Free energy of the two-species Widom–Rowlinson gas on a three-dimensional net with coordination 5, 6 and 9

The infinite net has sites A, B and C in each cell (x,y,z). The bonds are A–A(1,0,0), A–B, A–B(1,−1,0), A–C(0,0,−1), B–B(1,0,0), B–B(0,1,0), B–B(1,−1,0), B–C, C–C(1,0,0), C–C(0,1,0) and their translates, where a bare letter means cell 0. Each site is empty (0, with n = 0) or holds a particle a or b (n = 1). cᵢⱼ is 1 for two particles of different species and otherwise 0. The Boltzmann weight has a factor (1 − cᵢⱼ) for each bond and (1/2)^nᵢ for each site. Z sums these weights on a box of N sites with free boundaries. Bound p = lim (ln Z)/N, which is −βf per site.

Bounds are rounded outwards (lower ones down, upper ones up), and the gaps between them come from the printed numbers.

Give the states 0, a, b independent probabilities (2/3, 1/3, 0) on every site, which breaks no exclusion. By Gibbs–Bogoliubov, p is at least any state's entropy plus its mean log weight, here 0.6365 + (1/3) ln(1/2), so p ≥ 0.4054.

Order the sites by z, then y, then x, then letter, and write the weight as a product of one factor W per site, which depends on that site and on a few earlier ones, its shield. Summing over the last site turns its W into a number R(shield), and so on backwards, so each site multiplies Z by between min R and max R. Moving a positive factor from some sites in one W to their translates in another leaves p unchanged, and can make R more even. Each site is numbered 0, and its shield 1, 2, … is the first k of its list, but always includes those before the semicolon, with which it interacts.
A: A(−1,0,0), B(1,−1,0), C(0,0,−1); B(2,−1,0), B(−1,0,0), B(0,−1,0), C(1,0,−1), B(3,−1,0), C(−1,0,0), C(−1,1,−1)
B: A, B(−1,0,0), B(1,−1,0), B(0,−1,0); B(2,−1,0), C(−1,0,0), C(−1,1,−1), C(0,−1,0), C(0,1,−1), C(1,−1,0)
C: B, C(−1,0,0), C(0,−1,0); C(1,−1,0), B(2,−1,0), B(1,−1,0), C(2,−1,0), B(3,−1,0), B(−1,0,0), C(0,1,−1)
Shield states are listed up to permuting the species. States that break an exclusion within the shield cannot occur, and are left out.

With nothing moved, only the sites that interact with site 0 matter.
A: W = (1 − c₀₁)(1 − c₀₂)(1 − c₀₃) · (1/2)^n₀, so R(000) = 1 + 2×1/2 = 2, R(0ab) = R(a0b) = R(aab) = R(ab0) = R(aba) = R(abb) = 1, and otherwise R = 3/2.
B: With the exclusion already obeyed on 1–3, 2–4 and 3–4, W = (1 − c₀₁)(1 − c₀₂)(1 − c₀₃)(1 − c₀₄) · (1/2)^n₀, so R(0000) = 1 + 2×1/2 = 2, R(0ab0) = R(a00b) = R(ab00) = R(ab0b) = R(aba0) = 1, and otherwise R = 3/2.
C: W = (1 − c₀₁)(1 − c₀₂)(1 − c₀₃) · (1/2)^n₀, so R(000) = 1 + 2×1/2 = 2, R(0ab) = R(a0b) = R(aab) = R(ab0) = R(aba) = R(abb) = 1, and otherwise R = 3/2.
Hence 1 × 1 × 1 ≤ e^(3p) ≤ 2 × 2 × 2, and 0.000 ≤ p ≤ 0.694.

At k = 3, move factors from 1 of A to 0 of A; 1 of B to 0 of A; 3 of B to 0 of B; 2 of C to 0 of C; 3 of C to 0 of C and 1,3 of B to 0,2 of A.
A: W = (1 − c₀₁)(1 − c₀₂)(1 − c₀₃) · (1/2)^n₀ · (5/6)^(n₀ − n₁) · (3/4)^(n₀ − n₀n₂), so R(000) = 13/8, R(00a) = 21/16, R(0a0) = R(0aa) = 17/12, R(0ab) = 1, R(a00) = R(a0a) = 63/40, R(aa0) = R(aaa) = 6/5 + 1/2 = 17/10, and otherwise R = 6/5.
B: With the exclusion already obeyed on 1–3, 2–4 and 3–4, W = (1 − c₀₁)(1 − c₀₂)(1 − c₀₃)(1 − c₀₄) · (1/2)^n₀ · (4/3)^(−n₀ + n₁ − n₁n₃ + n₃), so R(0000) = 1 + 2×3/8 = 7/4, R(000a) = R(0a00) = R(0a0a) = 1 + 3/8 = 11/8, R(0ab0) = R(a00b) = R(ab00) = R(ab0b) = R(aba0) = 4/3, and otherwise R = 11/6.
C: W = (1 − c₀₁)(1 − c₀₂)(1 − c₀₃) · (1/2)^n₀ · (6/7)^(2n₀ − n₂ − n₃), so R(000) = 1 + 2×18/49 = 85/49, R(0aa) = R(aaa) = 49/36 + 1/2 = 67/36, R(0ab) = R(aab) = R(aba) = R(abb) = 49/36, R(a00) = 1 + 18/49 = 67/49, R(a0b) = R(ab0) = 7/6, and otherwise R = 67/42.
Hence 1 × 4/3 × 7/6 ≤ e^(3p) ≤ 17/10 × 11/6 × 67/36, and 0.147 ≤ p ≤ 0.586.

At k = 4, move factors from 3 of A to 0 of C; 2 of B to 0 of B; 4 of B to 0 of B; 1 of C to 0 of B; 2,4 of B to 0,3 of B; 1,2 of A to 0,4 of A and 2,3 of C to 0,4 of C.
A: With the exclusion already obeyed on 2–4, W = (1 − c₀₁)(1 − c₀₂)(1 − c₀₃) · (1/2)^n₀ · (4/3)^(−c₀₄ + c₁₂ + n₃). The 32 sums run from R(0ab0) = 4/3 to R(0000) = 1 + 2×1/2 = 2.
B: With the exclusion already obeyed on 1–3, 2–4 and 3–4, W = (1 − c₀₁)(1 − c₀₂)(1 − c₀₃)(1 − c₀₄) · (1/2)^n₀ · (4/5)^(2n₀ − n₀n₃ − n₂ + n₂n₄ − n₄) · (3/4)^n₀, so R(0000) = 1 + 2×6/25 = 37/25, R(00a0) = R(a0a0) = 1 + 3/10 = 13/10, R(00aa) = R(0aa0) = R(0aaa) = R(a0aa) = R(aaa0) = R(aaaa) = 5/4 + 3/8 = 13/8, R(0ab0) = R(a00b) = R(ab00) = R(ab0b) = R(aba0) = 5/4, R(a000) = 1 + 6/25 = 31/25, and otherwise R = 31/20.
C: With the exclusion already obeyed on 3–4, W = (1 − c₀₁)(1 − c₀₂)(1 − c₀₃) · (1/2)^n₀ · (3/4)^(c₀₄ − c₂₃ + n₀ − n₁). The 32 sums run from R(0a0b) = 1 + 9/32 = 41/32 to R(a000) = 4/3 + 1/2 = 11/6.
Hence 4/3 × 31/25 × 41/32 ≤ e^(3p) ≤ 2 × 13/8 × 11/6, and 0.250 ≤ p ≤ 0.595.

Next, arbitrary moved factors are optimized for each side separately, the lower one by a local search. The upper bound is then the Markov entropy decomposition, which replaces the entropy per site by that of a site given its shield. Gaps are relative to Δ ≈ 0.456, the midpoint of the best bounds.
k | shield states | p ≥ | p ≤ | gap/Δ | time
3 | 49 | 0.422 | 0.555 | 29% | 0.3 s
4 | 85 | 0.425 | 0.518 | 20% | 0.4 s
5 | 221 | 0.426 | 0.503 | 17% | 0.6 s
6 | 414 | 0.429 | 0.494 | 14% | 1 s
7 | 1,009 | 0.433 | 0.484 | 11% | 2 s
8 | 2,479 | 0.436 | 0.474 | 8.3% | 6 s
9 | 5,562 | 0.438 | 0.473 | 7.7% | 17 s
10 | 14,863 | 0.441 | 0.471 | 6.6% | 42 s

The Bethe approximation, 0.4496, is not excluded by the bounds. At k = 6, the upper bound is 0.694 with nothing moved, 0.578 with one-site factors, 0.504 with pairs, 0.496 with triples and 0.494 with four-site factors, as with all factors.

The local distribution that attains the k = 10 upper bound has, uncertified, ⟨nᵢ⟩ = 0.304, against 0.333 in the product state. With the weight (1/2)^(nᵢ) changed to w^(nᵢ), w = 1/3 gives p ≤ 0.360 and w = 3/4 gives p ≤ 0.609. As p is convex in ln w, with slope ⟨nᵢ⟩, chords to p ≥ 0.441 prove 0.19 ≤ ⟨nᵢ⟩ ≤ 0.42, averaged over sites. For the entropy s = p − ⟨nᵢ⟩ ln(1/2) that means 0.57 ≤ s ≤ 0.77, out of ln 3 = 1.099.